The magnetization curve of the spin-(1, ½, ½) Heisenberg double comb

Each cell n ∈ ℤ has spins aₙ, bₙ and cₙ of lengths 1, ½ and ½ (ħ = 1), and

H = H₀ − h Sᶻ_total, with H₀ = Σₙ [bₙ·bₙ₊₁ + 0.5 (aₙ·bₙ + bₙ·cₙ)].

Bound M, the ground state's Sᶻ per cell, for h ≥ 0.

Bounds on energies, M and h are rounded outwards (lower ones down, upper ones up). Widths come from the printed bounds.

Let e(h) be the ground-state energy per cell. At h = 2, the translates of

K = b₁·b₂ + 0.5 a₂·b₂ + 0.5 b₁·c₁ − 2 aᶻ₂ − 0.9 bᶻ₁ − 1.1 bᶻ₂ − 2 cᶻ₁

add up to H. The lowest sectors of K begin at −0.313 for total Sᶻ = −½ (7 states), −2.407 for ½ (7), −3.795 for 3/2 (4) and −3.375 for 5/2 (1). So e(2) ≥ −3.795.

Below, L ≤ e comes in the same way from clusters of up to ten spins, with optimized weights. These are separate certificates, which are not printed, and L(2) = −3.599 improves on the bound from K. A matrix-product state with ⟨H₀⟩ ≤ ε and magnetization m (both rounded safely) gives e ≤ U = ε − hm, rounded up. Reversing all spins shows that M ≥ 0 for h > 0. A ground state at h is a trial state at h′, so (h′ − h)M ≤ U(h) − L(h′), and the best h′ on each side gives the last column. A cluster certificate proves M = 2 for h > 2.823.

h | ε | m | U | L | proved M
0 | −0.8369 | 0 | −0.8369 | −0.867 | within ±0.76
0.25 | −0.7431 | 1.0049 | −0.9943 | −1.026 | 0.50 to 1.34
0.5 | −0.6328 | 1.316 | −1.2908 | −1.329 | 1.05 to 1.52
0.75 | −0.563 | 1.4311 | −1.6363 | −1.686 | 1.22 to 1.56
1 | −0.5136 | 1.4881 | −2.0017 | −2.058 | 1.34 to 1.60
1.25 | −0.4674 | 1.5294 | −2.3791 | −2.431 | 1.40 to 1.63
1.5 | −0.4136 | 1.5685 | −2.7663 | −2.807 | 1.44 to 1.67
1.75 | −0.3475 | 1.6091 | −3.1634 | −3.196 | 1.47 to 1.72
2 | −0.2638 | 1.6537 | −3.5712 | −3.599 | 1.52 to 1.77
2.25 | −0.1531 | 1.7057 | −3.9909 | −4.021 | 1.58 to 1.81
2.5 | 0.006 | 1.7725 | −4.4252 | −4.457 | 1.65 to 1.88
2.75 | 0.3034 | 1.8851 | −4.8806 | −4.894 | 1.71 to 1.98
3 | 0.625 | 2 | −5.375 | −5.375 | 2

The trial magnetization rises at every step of this grid until it saturates.

At h = 1.5, the rows 0.75 and 2 give (−1.686 + 2.7663)/0.75 ≤ M ≤ (−2.7663 + 3.599)/0.5. That interval depends on the cluster (a run of sites in the order a₁, b₁, c₁, a₂, …) as follows. The row b₁…b₂ beats the −3.795 of K on the same cluster, because K has simple weights in place of the optimal ones.

best of up to three clusters of each length, by the sum of both L | L(0.75) | L(2) | M(1.5) | width, as a part of saturation | time
b₁…b₂ | −1.936 | −3.794 | 1.10 to 2 | 45% | 0.03 s
a₁…b₂ | −1.92 | −3.789 | 1.12 to 2 | 44% | 0.03 s
a₁…c₂ | −1.912 | −3.787 | 1.13 to 2 | 44% | 0.04 s
b₁…b₃ | −1.704 | −3.653 | 1.41 to 1.78 | 19% | 0.08 s
a₁…b₃ | −1.702 | −3.651 | 1.41 to 1.77 | 18% | 0.1 s
a₁…c₃ | −1.702 | −3.65 | 1.41 to 1.77 | 18% | 0.4 s
first table (up to 10 spins) | −1.686 | −3.599 | 1.44 to 1.67 | 12% | 0.8 s

The rounded table can't prove an exactly flat plateau, but it limits how wide one can be. A state of magnetization M has ⟨H₀⟩ ≥ L + hM for every row of the first table. To be a ground state it must lie at or below every trial energy, which is possible only between the fields listed here for chosen values of M.

M | ⟨H₀⟩ ≥ | lowest h | highest h
0 | −0.867 | 0 | (−0.7431 + 0.867)/1.0049 ≤ 0.13
1 | −0.776 | (−0.776 + 0.8369)/1 ≥ 0.06 | (−0.6328 + 0.776)/(1.316 − 1) ≤ 0.46